Temple and Lehmann bounds for a charge with two screening lengths in two dimensions, |m| = 1

In the continuum in two dimensions, H = −½∇² + V(r) in atomic units, with V(r) = −(12e^(−r) + 10e^(−10r))/r. Bound the lowest level E with |m| = 1, using N-term polynomials in r times r^(3/2) e^(−12.5r) or in r² times r^(3/2) e^(−30r²) as reduced radial functions. Errors are relative to the binding energy.

Bounds are rounded outwards (lower ones down, upper ones up), and Temple's parameter ρ is rounded down. Errors and the gap come from the printed numbers.

Temple's bound, E ≥ ⟨H⟩ − σ²/(ρ − ⟨H⟩) with σ² = ⟨H²⟩ − ⟨H⟩², follows from (H − E)(H − ρ) ≥ 0. It needs a ρ above ⟨H⟩ and no higher than the rest of this sector's spectrum. Interval arithmetic shows V + 0.375/r² ≥ −9.83 − 2.410122/sinh²(5.3r) − 169.5245545 sech²(5.3r). That Pöschl–Teller potential, a constant plus ½[α²s(s − 1)/sinh²(αr) − α²b(b + 1) sech²(αr)] with α = 5.3, s = 0.78 and b = 3.01, adds ½[−α²(b − s − 2n)²] to that constant for n nodes. It therefore has its second level at −9.83 + ½[−(5.3·0.23)²] ≈ −10.57, so take ρ = −11. For reference, node counting gives −41.3826059 < E < −41.3826058. The tables give the N-term Ritz upper bound, that state's variance and Temple bound, and Lehmann's lower bound. Brackets give errors from the middle of the node count's interval.

For u = r^(3/2) e^(−12.5r), Hu/u = 18.75/r − 78.125 − 12e^(−r)/r − 10e^(−10r)/r. ⟨1/r⟩ = 25/3 ≈ 8.333333, ⟨e^(−r)/r⟩ = 390625/52728 ≈ 7.408303 and ⟨e^(−10r)/r⟩ = 3125/1029 ≈ 3.036929, so ⟨H⟩ ≈ −41.1439. The square is 351.5625/r² − 2929.6875/r + 6103.515625 − 450e^(−r)/r² + 1875e^(−r)/r + 144e^(−2r)/r² − 375e^(−10r)/r² + 1562.5e^(−10r)/r + 240e^(−11r)/r² + 100e^(−20r)/r², so ⟨H²⟩ ≈ 36621.1 − 24414.1 + 6103.5 − 43338.6 + 13890.6 + 12860.1 − 19929.8 + 4745.2 + 12056.3 + 3215.0 ≈ 1809.3 and σ² ≈ 116.5. Temple subtracts 116.5/30.14 ≈ 3.865.
With u normalized and ru added, the matrices of 1, H and H² are S ≈ [[1, 0.16], [0.16, 0.032]], H ≈ [[−41.1439, −6.61073], [−6.61073, −0.875595]] and G ≈ [[1809.33, 342.064], [342.064, 96.3844]]. From the unrounded entries, Ritz's equation is λ² + 11.9948λ − 1199.43 ≈ 0. Lehmann's bound, the best Temple bound in the span, is the root below ρ of det(G − ρH − λ(H − ρS)), here λ² − 91.9656λ − 5829.03 ≈ 0.
N | Ritz | its σ² | its Temple bound | Lehmann
1 | −41.14 (0.59%) | 117 | −45.1 (9.0%) | −45.1 (9.0%)
2 | −41.14 (0.59%) | 123 | −45.3 (9.5%) | −43.2 (4.4%)
3 | −41.372 (0.026%) | 13.1 | −41.81 (1.0%) | −41.53 (0.36%)
4 | −41.3798 (0.0068%) | 3.81 | −41.51 (0.31%) | −41.415 (0.078%)
6 | −41.382538 (0.00016%) | 0.155 | −41.3877 (0.012%) | −41.3837 (0.0026%)
8 | −41.3826034 (5.9×10⁻⁶%) | 0.00776 | −41.38286 (0.00061%) | −41.382652 (0.00011%)
At N = 8 (0.1 s), the Ritz state's innermost 1% of probability carries 83% of σ², and its outermost 1% carries 1%. The node count's ρ = −5.5 would take Lehmann's bound to −41.382636 (0.000073%).

For u = r^(3/2) e^(−30r²), Hu/u = 120 − 1800r² − 12e^(−r)/r − 10e^(−10r)/r. ⟨r²⟩ = 1/30 ≈ 0.0333333, ⟨e^(−r)/r⟩ ≈ 5.94522 and ⟨e^(−10r)/r⟩ ≈ 1.89761, so ⟨H⟩ ≈ −30.3187. The square is 14400 − 432000r² + 3240000r⁴ − 2880e^(−r)/r + 43200r e^(−r) + 144e^(−2r)/r² − 2400e^(−10r)/r + 36000r e^(−10r) + 240e^(−11r)/r² + 100e^(−20r)/r², so ⟨H²⟩ ≈ 14400.0000 − 14400.0000 + 5400.0000 − 17122.2390 + 6117.0270 + 6920.9658 − 4554.2601 + 1063.4155 + 4939.6187 + 1065.1370 ≈ 3829.66 and σ² ≈ 2910.4. Temple subtracts 2910.4/19.319 ≈ 150.65.
Adding r²u gives S ≈ [[1, 0.0333333], [0.0333333, 0.00166667]], H ≈ [[−30.3187, −0.994567], [−0.994567, −0.0098296]] and G ≈ [[3829.66, 72.7765], [72.7765, 4.52571]]. From the unrounded entries, Ritz's equation is λ² − 10.6986λ − 1244.06 ≈ 0. Lehmann's is λ² + 39.4641λ − 20805.7 ≈ 0.
N | Ritz | its σ² | its Temple bound | Lehmann
1 | −30.318 (27%) | 2910 | −181 (337%) | −181 (337%)
2 | −30.32 (27%) | 2950 | −184 (345%) | −166 (301%)
3 | −36.3 (12%) | 2680 | −143 (246%) | −107.0 (159%)
4 | −36.6 (12%) | 2830 | −148 (258%) | −104.6 (153%)
6 | −38.53 (6.9%) | 2760 | −138.8 (235%) | −88.6 (114%)
8 | −39.4 (4.8%) | 2644 | −132.5 (220%) | −81.0 (96%)
At N = 8 (2.3 s), the Ritz state's innermost 1% of probability carries 75% of σ², and its outermost 1% carries 1%.

With ρ = −11, the tables give at best −41.382652 ≤ E ≤ −41.3826034, a gap of 0.00012%.